Density-matrix bounds for HAlO as the Al–O bond stretches, (8e, 8o)

The model geometry is linear, with these bond lengths in Å: Al–O 1.60; Al–H 1.57. From there Al–O is set to r = 1.4, 1.6, 1.9, 2.3, 2.7 and 3.2 Å, the pieces moving rigidly. At each point H is the Coulomb Hamiltonian of 8 electrons in the 8 natural orbitals of a ¹A₁ CASSCF/def2-SVP solution, with 7 inner orbitals (5 a₁, 1 b₁, 1 b₂) kept full. This finite model is defined by its integrals in double precision, and its lower bounds say nothing about the continuum.

Orbitals at 1.6 Å (C2v labels; main atomic weights):
1 (a₁): σ(Al–H); H 1s 43%, Al 3s 36%
2 (a₁): σ(Al–O); O 2p 67%, Al 3p 16%
3 (b₁), 4 (b₂): π(Al–O); O 2p 82%, Al 3p 17%
5 (a₁): σ*(Al–O, Al–H); Al 3s 54%, H 1s 18%, non-valence 12%
6 (b₁), 7 (b₂): π*(Al–O); Al 3p 58%, O 2p 15%, non-valence 27%
8 (a₁): σ*(Al–H); Al 3p 39%, H 1s 24%, non-valence 30%

E(r) is H's lowest singlet eigenvalue, in millihartree (mEh) from −317.170 hartree. The correlation energy will mean its depth below the restricted Hartree–Fock solution of H that is reached from Φ, the closed-shell determinant of these orbitals with most weight in that state. How do the lower bounds hold up along this path, and do MP2 or coupled cluster fall below them?

Energy bounds are rounded outwards (lower ones down, upper ones up), and MP2, CCSD and CCSD(T) energies towards E. The bounds' gaps, and the percentages that follow, come from the printed numbers.

⟨H⟩ is linear in the one- and two-electron density matrices (the moments), so its minimum under conditions that every state obeys is a lower bound, here certified in interval arithmetic. The minimizing moments are called the optimum. With annihilators a, occupations n = a†a and their total N, ⟨B†B⟩ ≥ 0 for any linear combination B of monomials aa (D), a†a† (Q) or a†a (G). For aaa (T1) or a†aa (T2), the three-electron terms cancel in ⟨B†B + BB†⟩ ≥ 0. The moments are spin-invariant, and obey the sum rules ⟨X(N − 8)⟩ = ⟨XS_z⟩ = 0 for X = 1 or a†a.

Full CI gives the trial state Ψ (¹A₁), which is numerically exact, so the gaps below are the lower bounds' own slack.
r | natural occupations | weight of Φ | correlation energy | E ≤
1.4 Å | 1.98 1.97 1.96 1.96 0.04 0.04 0.04 0.02 | 0.94 | 125 | −86.692
1.6 Å | 1.98 1.96 1.96 1.96 0.05 0.04 0.04 0.02 | 0.93 | 140 | −140.762
1.9 Å | 1.97 1.94 1.94 1.93 0.08 0.06 0.06 0.02 | 0.90 | 164 | −98.221
2.3 Å | 1.97 1.91 1.91 1.85 0.16 0.09 0.09 0.02 | 0.83 | 172 | −4.01
2.7 Å | 1.97 1.82 1.82 1.69 0.33 0.18 0.18 0.02 | 0.69 | 129 | 63.74
3.2 Å | 1.97 1.60 1.60 1.36 0.65 0.40 0.40 0.02 | 0.30 | 101 | 99.61

Lower bounds, with each gap as a share of the correlation energy:
r | DQ | DQG | DQG+T1 | DQG+T1+T2
1.4 Å | −748 (529%) | −91.48 (3.8%) | −89.51 (2.3%) | −87.160 (0.37%)
1.6 Å | −993 (609%) | −147.30 (4.7%) | −144.65 (2.8%) | −141.483 (0.52%)
1.9 Å | −1210 (678%) | −108.93 (6.5%) | −104.70 (4.0%) | −99.606 (0.84%)
2.3 Å | −1352 (784%) | −22.92 (11%) | −16.10 (7.0%) | −6.89 (1.7%)
2.7 Å | −1418 (1149%) | 37.0 (21%) | 45.63 (14%) | 57.70 (4.7%)
3.2 Å | −1503 (1587%) | 75.8 (24%) | 83.47 (16%) | 90.89 (8.6%)
mean seconds | 0.05 | 0.09 | 0.2 | 1.4

Next is the DQG optimum, uncertified. An eigenvalue is the least value of a condition's mean square over B with coefficients of norm 1 (– if above −10⁻⁵). At 3.2 Å another singlet is so close that the optimum may resemble a mixture of states.
r | DQG gap | largest difference from Ψ's occupations | T1 eigenvalue | T2 eigenvalue | gap closed by T1
1.4 Å | 4.788 | 0.0046 | −0.0035 | −0.0052 | 41%
1.6 Å | 6.538 | 0.0072 | −0.0052 | −0.0077 | 41%
1.9 Å | 10.709 | 0.015 | −0.0098 | −0.013 | 39%
2.3 Å | 18.91 | 0.039 | −0.018 | −0.021 | 36%
2.7 Å | 26.74 | 0.067 | −0.030 | −0.041 | 32%
3.2 Å | 23.81 | 0.11 | −0.045 | −0.076 | 32%

At 1.6 Å, Ψ has the leading weights |22220000⟩ 0.926, |22110110⟩ 0.012, |22020200⟩ 0.0085 (digits are occupations of that point's natural orbitals, in order). The DQG optimum violates T1, for example on orbitals 2 [σ(Al–O)], 5 [σ*(Al–O, Al–H)] and 8 [σ*(Al–H)]. For B = a₈↑a₅↑a₂↑ (braces are anticommutators), {B†, B} = n₂↑n₅↑n₈↑ + (1−n₂↑)(1−n₅↑)(1−n₈↑) = 1 − n₂↑ − n₅↑ − n₈↑ + n₂↑n₅↑ + n₂↑n₈↑ + n₅↑n₈↑ has the mean 0.0010 in Ψ, but −0.0013 in that optimum. Alone, this inequality gives E ≥ −147.20, closing 1.5% of the gap.

That optimum also violates T2, for example on orbitals 1 [σ(Al–H)], 3 [π(Al–O)], 5 [σ*(Al–O, Al–H)] and 8 [σ*(Al–H)]. Take B₁ = a†₃↓a₅↓a₁↑ and B₂ = a†₃↓a₈↓a₁↑.
rounded mean of | Ψ | DQG
{B₁†, B₁} = n₁↑(1−n₃↓)n₅↓ + (1−n₁↑)n₃↓(1−n₅↓) = n₃↓ − n₁↑n₃↓ + n₁↑n₅↓ − n₃↓n₅↓ | 0.0077 | 0.0047
{B₂†, B₂} = n₁↑(1−n₃↓)n₈↓ + (1−n₁↑)n₃↓(1−n₈↓) | 0.0070 | 0.0025
{B₁†, B₂} = [n₁↑(1−n₃↓) − (1−n₁↑)n₃↓]a†₅↓a₈↓ = (n₁↑ − n₃↓)a†₅↓a₈↓ | 0.0052 | 0.0046
In the last column the cross term's size exceeds the Cauchy–Schwarz limit √(0.0047×0.0025) = 0.0034. For B = B₁ − B₂, ⟨B†B + BB†⟩ = 0.0047 + 0.0025 − 2×0.0046 = −0.0020, against 0.0043 in Ψ. Alone, this 2×2 block gains next to nothing.

At 2.7 Å, where the DQG gap is largest in mEh, Ψ has the leading weights |22220000⟩ 0.689, |22202000⟩ 0.059, |21211100⟩ 0.046. The DQG optimum violates T1, for example on orbitals 1 [σ(Al–H)], 5 [σ*(Al–O)] and 8 [σ*(Al–H)]. For B = a₈↑a₅↑a₁↑, {B†, B} = n₁↑n₅↑n₈↑ + (1−n₁↑)(1−n₅↑)(1−n₈↑) = 1 − n₁↑ − n₅↑ − n₈↑ + n₁↑n₅↑ + n₁↑n₈↑ + n₅↑n₈↑ has the mean 0.002 in Ψ, but −0.006 in that optimum. Alone, this inequality gives E ≥ 37.4, closing 1.5% of the gap.

That optimum also violates T2, for example on orbitals 3 [O 2pπ], 5 [σ*(Al–O)] and 7 [Al 3pπ]. Take B₁ = a†₃↓a₇↑a₅↑ and B₂ = a†₅↓a₇↑a₃↑.
rounded mean of | Ψ | DQG
{B₁†, B₁} = (1−n₃↓)n₅↑n₇↑ + n₃↓(1−n₅↑)(1−n₇↑) = n₃↓ − n₃↓n₅↑ − n₃↓n₇↑ + n₅↑n₇↑ | 0.756 | 0.716
{B₂†, B₂} = n₃↑(1−n₅↓)n₇↑ + (1−n₃↑)n₅↓(1−n₇↑) | 0.008 | −0.001
{B₁†, B₂} = −[n₇↑ + (1−n₇↑)]a†₅↑a†₅↓a₃↓a₃↑ = −a†₅↑a†₅↓a₃↓a₃↑ | 0.058 | 0.055
The last column's −0.001 for B₂ is already impossible, and the cross term makes it worse. For B = B₁ − 8B₂, ⟨B†B + BB†⟩ = 0.716 − 64×0.001 − 16×0.055 = −0.228, against 0.340 in Ψ. Alone, this 2×2 block gains next to nothing.

At 3.2 Å, Ψ has the leading weights |22220000⟩ 0.297, |22120010⟩ 0.096, |21220100⟩ 0.096. The DQG optimum violates T1, for example on orbitals 4 [σ(Al–O)] and 5 [σ*(Al–O)]. For B = a₅↓a₅↑a₄↑, {B†, B} = n₄↑n₅↑n₅↓ + (1−n₄↑)(1−n₅↑)(1−n₅↓) = 1 − n₄↑ − n₅↑ − n₅↓ + n₄↑n₅↑ + n₄↑n₅↓ + n₅↑n₅↓ has the mean 0.012 in Ψ, but −0.011 in that optimum. Alone, this inequality gains next to nothing.

MP2, CCSD (iterated from the CISD amplitudes) and CCSD(T) are floating-point values for the same H, on the restricted Hartree–Fock solution that Φ relaxes to. A value below a lower bound is marked with the first rung that shows it. A ? means that the printed bounds do not decide. Unmarked values lie above E.
r | HOMO–LUMO gap (hartree) | MP2 | CCSD | CCSD(T)
1.4 Å | 0.79 | −81.2 | −85.30 | −85.88
1.6 Å | 0.71 | −140.49 | −138.4 | −139.51
1.9 Å | 0.61 | −107.3 < DQG+T1 | −92.6 | −96.34
2.3 Å | 0.51 | 41.2 | 6.7 | −4.55 ?
2.7 Å | 0.38 | 158.5 | 70.5 | 60.7 ?
3.2 Å | 0.34 | 178.6 | 103.1 | 96.2 ?
MP2 is below this H's exact energy at 1.9 Å, by at least −99.606 − (−107.3) = 7.694 mEh (4.7% of the correlation energy).

One point's lower bound and another's upper bound enclose E(3.2 Å) − E(1.6 Å), which the trial energies put at 240.372.
conditions | at least | at most | width over that
DQG | 75.8 − (−140.762) = 216.562 | 99.61 − (−147.30) = 246.91 | 13%
DQG+T1 | 83.47 − (−140.762) = 224.232 | 99.61 − (−144.65) = 244.26 | 8.3%
DQG+T1+T2 | 90.89 − (−140.762) = 231.652 | 99.61 − (−141.483) = 241.093 | 3.9%
DQG proves that 1.6 Å is the lowest of these points in this orbital space, whereas DQ cannot rule out 1.4 Å, 1.9 Å, 2.3 Å, 2.7 Å or 3.2 Å.